The lowest level of charges 7 and 4 in a plane at R = 0.053, by local energies

In atomic units and in the 2D continuum, one electron has h = −∇²/2 − 7/r₁ − 4/r₂, with the two centres fixed 0.053 apart. Bound its lowest energy E.

Final and intermediate bounds are rounded outwards (lower ones down, upper ones up), with their coefficients and those of P rounded in the safe direction. Gaps come from the printed bounds.

1. The united atom. Giving the centres 7/11 and 4/11 of the kinetic energy makes h an average of two atoms of charge 11, whose lowest level here has n = 1/2: E ≥ −11²/(1/2) = −242.

2. Separation. Put ξ = (r₁ + r₂)/0.053, η = (r₂ − r₁)/0.053, x = (1 − η)/2 and ψ = (ξ + c)^σ·e^(βη − pξ)P(x), with σ = 0.583/(2p) − 1/2. Then hψ/ψ + 2p²/0.053² = (GP/P − f)/(2r₁r₂), where y = 1/(ξ + c),
f = σ[2pc + σ − 2(p(c² − 1) + c(σ − 1/2))y + (σ − 1)(c² − 1)y²] and GP = x(1 − x)(4(p² − β²)P + 4βP′ − P″) + (1 − 2x)((β − 0.159)P − (1/2)P′).
By Barta's inequality, P > 0 and GP ≥ P·max f prove that h is at least −2p²/R², with R the distance between the centres. P comes from the power series, and a polynomial is nonnegative on [0, 1] if its coefficients' running sums are.
At p = 0.518, σ = 0.583/1.036 − 1/2 ≈ 0.062741, and c = 1.3 gives f ≤ 0.0885 + 0.0265y − 0.0405y² ≤ 0.0929 for 0 < y ≤ 1/2.3.
With β = 0.2, P = 1 − 0.11x + 0.21x² has GP − 0.0929P = 0.0031 + 0.009005x + 0.24836244x² − 0.06096528x³ − 0.19179216x⁴, with running sums 0.0031, 0.012105, 0.26046744, 0.19950216, 0.00771.
So E ≥ −2·0.518²/0.053² ≥ −191.046.
At p = 0.51, σ = 0.583/1.02 − 1/2 ≈ 0.071569, and c = 1.3 gives f ≤ 0.1001 + 0.0294y − 0.0458y² ≤ 0.1049 for 0 < y ≤ 1/2.3.
With β = 0.2, P = 1 − 0.128x + 0.192x² + 0.024x³ has GP − 0.1049P = 0.0001 + 0.0001792x + 0.002736x² + 0.2308504x³ − 0.2074752x⁴ − 0.0211296x⁵, with running sums 0.0001, 0.0002792, 0.0030152, 0.2338656, 0.0263904, 0.0052608.
So E ≥ −2·0.51²/0.053² ≥ −185.191.
At p = 0.5058, σ = 0.583/1.0116 − 1/2 ≈ 0.076315, and c = 1.28 gives f ≤ 0.10464 + 0.03349y − 0.04500y² ≤ 0.11088 for 0 < y ≤ 1/2.28.
With β = 0.1, P = 1 − 0.3398x + 0.2277x² − 0.0223x³ + 0.0128x⁴ has GP − 0.11088P = 0.00002 + 0.000239784x − 0.000119719488x² − 0.0001207132x³ + 0.001400496x⁴ + 0.015545443056x⁵ − 0.012586682368x⁶, with running sums 0.00002, 0.000259784, 0.000140064512, 0.000019351312, 0.001419847312, 0.016965290368, 0.004378608.
So E ≥ −2·0.5058²/0.053² ≥ −182.153.
At p = 0.5054, σ = 0.583/1.0108 − 1/2 ≈ 0.076771, and c = 1.28 gives f ≤ 0.10523 + 0.03364y − 0.04524y² ≤ 0.11149 for 0 < y ≤ 1/2.28.
With β = 0.2, P = 1 − 0.141x + 0.1786x² + 0.0171x³ + 0.012x⁴ + 0.0021x⁵ has GP − 0.11149P = 0.00001 + 0.00005573x + 0.00046379976x² + 0.000734059144x³ + 0.00069468264x⁴ + 0.016973216136x⁵ − 0.017103194736x⁶ − 0.001809604944x⁷, with running sums 0.00001, 0.00006573, 0.00052952976, 0.001263588904, 0.001958271544, 0.01893148768, 0.001828292944, 0.000018688.
So E ≥ −2·0.5054²/0.053² ≥ −181.865.

3. The reverse inequality. If GP ≤ fP everywhere, ψ is a trial state with energy at most −2p²/0.053². With c = 1.28, p = 0.5018 gives f ≥ 0.110482 + 0.034966y − 0.047474y² ≥ 0.11048.
With β = 0.1, P = 1 − 0.3389x + 0.2228x² − 0.0223x³ + 0.012x⁴ − 0.0002x⁵ + 0.0003x⁶ has GP − 0.11048P = −0.00003 − 0.000210268x − 0.000501776144x² − 0.000346676368x³ + 0.000730943504x⁴ + 0.000125300528x⁵ + 0.000045557888x⁶ − 0.00020099352x⁷ − 0.000290163888x⁸, with running sums −0.00003, −0.000240268, −0.000742044144, −0.001088720512, −0.000357777008, −0.00023247648, −0.000186918592, −0.000387912112, −0.000678076.
So E ≤ −2·0.5018²/0.053² ≤ −179.283.

Result: −181.865 ≤ E ≤ −179.283. Relative to the trial state's total binding, 179.283, the gaps are 35.0% (united atom), 6.6% (P of degree 2), 3.3% (P of degree 3), 1.6% (P of degree 4) and 1.4% (P of degree 5). Numerical separation gives −181.630 (uncertified), 0.235 above the lower bound and 2.347 below the upper. At p = 0.5054, the best functions of ξ and η would have max f ≈ 0.111297 and min GP/P ≈ 0.111946 (uncertified), where the proof has 0.11149 for both.
With the centres' own energy 28/0.053, the total lies between 346.436 and 349.019, at least 444.436 above the separated limit −98.

Second case. One electron has h = −∇²/2 − 7/r₁ − 4/r₂, with the two centres fixed 0.11 apart.

1. The united atom. As in the last case.

2. Separation. Put ξ = (r₁ + r₂)/0.11, η = (r₂ − r₁)/0.11, x = (1 − η)/2 and ψ = (ξ + c)^σ·e^(βη − pξ)P(x), with σ = 1.21/(2p) − 1/2. Then hψ/ψ + 2p²/0.11² = (GP/P − f)/(2r₁r₂), where y = 1/(ξ + c),
f = σ[2pc + σ − 2(p(c² − 1) + c(σ − 1/2))y + (σ − 1)(c² − 1)y²] and GP = x(1 − x)(4(p² − β²)P + 4βP′ − P″) + (1 − 2x)((β − 0.33)P − (1/2)P′).
At p = 0.99, σ = 1.21/1.98 − 1/2 ≈ 0.11111, and c = 1 gives f ≤ 0.233 + 0.087y ≤ 0.277 for 0 < y ≤ 1/2.
With β = 0.4, P = 1 − 0.42x + 0.71x² has GP − 0.277P = 0.003 + 0.00534x + 1.037662x² + 1.335452x³ − 2.329084x⁴, with running sums 0.003, 0.00834, 1.046002, 2.381454, 0.05237.
So E ≥ −2·0.99²/0.11² = −162.
At p = 0.939, σ = 1.21/1.878 − 1/2 ≈ 0.14430, and c = 1.15 gives f ≤ 0.3325 + 0.0307y − 0.0398y² ≤ 0.3385 for 0 < y ≤ 1/2.15.
With β = 0.3, P = 1 − 0.737x + 0.625x² − 0.119x³ + 0.099x⁴ has GP − 0.3385P = 0.0020685x + 0.001489992x² + 0.009247508x³ + 0.087816804x⁴ + 0.221120712x⁵ − 0.313521516x⁶, with running sums 0, 0.0020685, 0.003558492, 0.012806, 0.100622804, 0.321743516, 0.008222.
So E ≥ −2·0.939²/0.11² ≥ −145.740.
At p = 0.9356, σ = 1.21/1.8712 − 1/2 ≈ 0.14664, and c = 1.15 gives f ≤ 0.33707 + 0.03069y − 0.04035y² ≤ 0.34291 for 0 < y ≤ 1/2.15.
With β = 0.3, P = 1 − 0.7459x + 0.6128x² − 0.1255x³ + 0.0928x⁴ + 0.0009x⁵ + 0.0083x⁶ has GP − 0.34291P = 0.00004 + 0.000163009x + 0.000424928704x² + 0.000554037128x³ + 0.000366128448x⁴ − 0.000442304248x⁵ + 0.061425157464x⁶ − 0.036015718144x⁷ − 0.026073532352x⁸, with running sums 0.00004, 0.000203009, 0.000627937704, 0.001181974832, 0.00154810328, 0.001105799032, 0.062530956496, 0.026515238352, 0.000441706.
So E ≥ −2·0.9356²/0.11² ≥ −144.686.

3. The reverse inequality. If GP ≤ fP everywhere, ψ is a trial state with energy at most −2p²/0.11². With c = 1.15, p = 0.931 gives f ≥ 0.343301 + 0.030698y − 0.041083y² ≥ 0.34330.
With β = 0.3, P = 1 − 0.7466x + 0.60108x² − 0.12708x³ + 0.08765x⁴ − 0.00099x⁵ + 0.00671x⁶ + 0.0004x⁷ has GP − 0.34330P = −0.00001022x − 0.0000102144x² − 0.00009517808x³ + 0.00011329596x⁴ − 0.00003587488x⁵ − 0.00036062316x⁶ − 0.0011744812x⁷ − 0.02294144764x⁸ − 0.0012428176x⁹, with running sums 0, −0.00001022, −0.0000204344, −0.00011561248, −0.00000231652, −0.0000381914, −0.00039881456, −0.00157329576, −0.0245147434, −0.025757561.
So E ≤ −2·0.931²/0.11² ≤ −143.266.

Result: −144.686 ≤ E ≤ −143.266. Relative to the trial state's total binding, 143.266, the gaps are 68.9% (united atom), 13.1% (P of degree 2), 1.7% (P of degree 4) and 0.99% (P of degree 6). Numerical separation gives −144.500 (uncertified). At p = 0.9356, the best functions of ξ and η would have max f ≈ 0.342729 and min GP/P ≈ 0.344003 (uncertified), where the proof has 0.34291 for both.
With the centres' own energy 28/0.11, the total lies between 109.859 and 111.280, at least 207.859 above the separated limit −98.